Lowest level of a nonomino with repulsive walls

· A · B ·
· C D E F
G H I · ·

In the union of these 9 unit squares, a particle has the energy ∫|∇ψ|² + ∮αψ², so that ∂ψ/∂n + αψ = 0 on the boundary. Here α = 5 on every wall. Bound the lowest eigenvalue λ, in the continuum. How does λ respond to a change of one wall?

Bounds are rounded outwards (lower ones down, upper ones up). Gaps come from the printed bounds.

A constant ψ gives λ ≤ (5×18)/9 = 10. Along a straight run of squares, the energy per unit probability is at least the lowest level of an interval with the same length and end coefficients.

direction | runs | length | α at the ends | level ≥
along x | A, B | 1 | 5, 5 | 5.218
along x | CDEF | 4 | 5, 5 | 0.510
along x | GHI | 3 | 5, 5 | 0.856
along y | ACH | 3 | 5, 5 | 0.856
along y | BE, DI | 2 | 5, 5 | 1.726
along y | F, G | 1 | 5, 5 | 5.218

No square's two runs are cheaper than C's, so slicing gives λ ≥ 1.366.

From above, try a piecewise bilinear ψ with these corner values:

 ·  0  0  0  0  ·
 ·  2  4  2  1  0
 0  4 16  4  0  0
 0  2  4  1  ·  ·

Summed over A to I, ∫|∇ψ|² = (64 + 16 + 688 + 688 + 48 + 4 + 64 + 688 + 756)/6 = 1508/3 and ∫ψ² = (112 + 28 + 1840 + 1840 + 132 + 4 + 112 + 1840 + 1764)/36 = 1918/9. The integral of ψ² is 188/3 where α = 5. So λ ≤ 3672/959 ≤ 3.829.

Hersch's method gives each shared edge its own number p, and adds p∫ψ² over that edge to the energy on one side and −p∫ψ² on the other, which changes nothing in total. Each square then separates into intervals with these Robin coefficients at their ends (α at walls), and λ is at least the lowest square's level. The table gives each interval's two coefficients and its ground state, with rounded constants and coordinates measured within the square, and adds up the exact levels, each rounded down.

square | x ends: ground state | y ends: ground state | level ≥
A | (5, 5): sin(2.28x + 0.43) | (−1.62, 5): sinh(1.54(1−y) + 0.32) | 5.218 − 2.384 = 2.834
B | (5, 5): sin(2.28x + 0.43) | (−1.62, 5): sinh(1.54(1−y) + 0.32) | 5.218 − 2.384 = 2.834
C | (5, 0.14): sin(1.40x + 0.27) | (−0.1, 1.62): sin(0.939(1−y) + 0.53) | 1.954 + 0.882 = 2.836
D | (−0.14, 0.98): cos(0.738x + 0.19) | (0.37, 5): sin(1.52(1−y) + 0.29) | 0.544 + 2.297 = 2.841
E | (−0.98, 1.62): sinh(0.888(1−x) + 0.62) | (5, 1.62): sin(1.91y + 0.36) | −0.788 + 3.646 = 2.858
F | (−1.62, 5): sinh(1.54(1−x) + 0.32) | (5, 5): sin(2.28y + 0.43) | −2.384 + 5.218 = 2.834
G | (5, −1.62): sinh(1.54x + 0.32) | (5, 5): sin(2.28y + 0.43) | −2.384 + 5.218 = 2.834
H | (1.62, −0.05): sin(0.977x + 0.54) | (5, 0.1): sin(1.38y + 0.27) | 0.954 + 1.890 = 2.844
I | (0.05, 5): sin(1.35(1−x) + 0.26) | (5, −0.37): sin(1.02y + 0.20) | 1.809 + 1.044 = 2.853

Hence λ ≥ 2.834, set by A, B, F and G. Subdividing tightens this. Each row below uses the optimal p on its grid for the lower bound, and Rayleigh–Ritz with piecewise biquadratic functions for the upper one. Graded parts grow as 1:3:5:… from both ends.

parts per side | numbers p | functions | lower | upper | gap/upper | time
1 | 9 | 55 | 2.844 | 2.974 | 4.4% | 7 ms
2 equal | 54 | 181 | 2.901 | 2.955 | 1.8% | 20 ms
4 graded | 252 | 649 | 2.935 | 2.950 | 0.51% | 40 ms
8 graded | 1080 | 2449 | 2.9453 | 2.9492 | 0.13% | 0.1 s
16 graded | 4464 | 9505 | 2.94812 | 2.94909 | 0.033% | 0.6 s

With a single wall changed, the same two methods give these enclosures of λ, for seven of the 14 walls.

wall | α | lower | upper
left of AC | 5 → 0 | 2.077 | 2.081
right of I | 5 → 0 | 2.539 | 2.544
left of B | 5 → 0 | 2.884 | 2.887
top of G | 5 → 0 | 2.794 | 2.797
top of A | 5 → 0 | 2.929 | 2.931
right of A | 5 → 0 | 2.783 | 2.787
top of D | 5 → 0 | 2.318 | 2.324